13 repelling beads joined by 18 springs

Classical beads a to m move in a plane. Each of the springs ab, bc, bf, bj, cd, ck, de, dh, ef, ej, em, fg, gh, gk, hi, hj, jk, kl has the energy r²/2, and each of the 78 pairs of beads adds 1/r², r being their distance. Springs can cross. Enclose the lowest energy E₀.

Bounds are rounded outwards (lower ones down, upper ones up), the best c down, and energies in other dimensions up. Unless stated otherwise, gaps come from the printed bounds.

For any w > 0, 1/r² ≥ m(w) − wr²/2 with m = √(2w), and equality at w = 2/r⁴. Giving each pair a weight w leaves Σ m(w) plus a quadratic form in the positions, with the matrix Ω = L − L(w), where L is the springs' graph Laplacian and L(w) that of the weights. So Ω ⪰ 0 proves E₀ ≥ Σ m(w).

Equal weights. The degrees are 1, 4, 3, 3, 4, 3, 3, 4, 1, 4, 4, 1, 1, and det(λ − L) = λ(λ − 2)(λ² − 5λ + 3)(λ³ − 9λ² + 21λ − 10)²(λ³ − 11λ² + 33λ − 26). Its lowest nonzero root, 0.6385, must cover the eigenvalue 13w of L(w), so w = 0.04911 (rounded down) and E₀ ≥ 24.44.

Paths. There are 18, 34, 20, 6 pairs at graph distances D = 1, 2, 3, 4. Try w = c/D⁴. By Cauchy–Schwarz a pair's r² is at most D times the sum of r² along a shortest path, so it loads each spring there by c/D³, shared equally among such paths. The loads, divided by c, are
bj ej hj jk: 1 + 4/8 + 4/27 + 2/64 = 1.6794
cd fg: 1 + 4/8 + 4/27 = 1.6481
ab em hi kl: 1 + 3/8 + 5/27 + 3/64 = 1.6071
bc bf ck de dh ef gh gk: 1 + 4/8 + 2/27 + (1/2)/64 = 1.5819
Loads up to 1 keep Ω ⪰ 0, so c ≈ 0.5955. The unrounded c gives m ≈ 1.0913, 0.2728, 0.1213, 0.0682 and E₀ ≥ 31.75. Testing Ω directly allows c = 0.6901, for 34.18.

Free weights. E is convex in the Gram matrix of the beads, so its minimum in 12 dimensions is easy to find, and its unrounded distances give the best w, here rounded down.
pairs | D | r | w | m | r in 2D
ab em hi kl | 1 | 1.384 | 0.544 | 1.0431 | 1.36
bc bf ck de dh ef gh gk | 1 | 1.421 | 0.49 | 0.9899 | 1.17
bj ej hj jk | 1 | 1.461 | 0.438 | 0.9359 | 1.66
cd fg | 1 | 1.462 | 0.437 | 0.9349 | 2.29
ac af cl di dm fm gi gl | 2 | 2.522 | 0.0494 | 0.3143 | 2.36
aj ij jl jm | 2 | 2.734 | 0.0357 | 0.2672 | 3.02
bd bg ce ch dk eg fh fk | 2 | 2.172 | 0.0899 | 0.4240 | 2.60
be bk eh hk | 2 | 1.905 | 0.151 | 0.5495 | 2.35
bh ek | 2 | 2.609 | 0.0431 | 0.2936 | 3.32
cf cg df dg | 2 | 2.096 | 0.103 | 0.4539 | 1.62
cj dj fj gj | 2 | 1.611 | 0.297 | 0.7707 | 1.15
ad ag ci cm dl fi fl gm | 3 | 3.437 | 0.0143 | 0.1691 | 3.92
ae ak bl bm ei hl hm ik | 3 | 3.056 | 0.0229 | 0.2140 | 3.45
ah bi el km | 3 | 3.958 | 0.00814 | 0.1276 | 4.68
ai lm | 4 | 5.271 | 0.00259 | 0.0720 | 6.05
al am il im | 4 | 3.902 | 0.00863 | 0.1314 | 4.28
Ω has the diagonal 0.219, 1.459, 0.773, 0.773, 1.459, 0.773, 0.773, 1.459, 0.219, 0.917, 1.459, 0.219, 0.219, and exact elimination finds only the positive pivots 0.219, 0.510, 0.437, 0.236, 0.874, 0.198, 0.01, 0.582, 0.003, 0.006, 0.01, 0.0007. So E₀ ≥ 36.60. Weights of 14 digits (0.02 s) give 36.63, and with the best of 150 descents in 2D,
36.63 ≤ E₀ ≤ 39.98.

Relative to the upper bound, the gap is 39% with equal weights, 21% with paths, 15% with the best c and 8.4% with free weights. The relaxed optimum spans 5 dimensions (numerically), with Σx² = 18.4, 18.4, 3.33, 1.56, 1.44 along its principal axes. The trial has Σx² = 26.4, 26.4. Of the gap, from unrounded values, 4.7% is the quadratic form Ω, and the tangents lose 95.3%, led by the rows of cd (24.1%), cj (22.4%) and bc (17.6%). The best energies found in 1D (82.79) and in 3D (37.03) obey the same bound.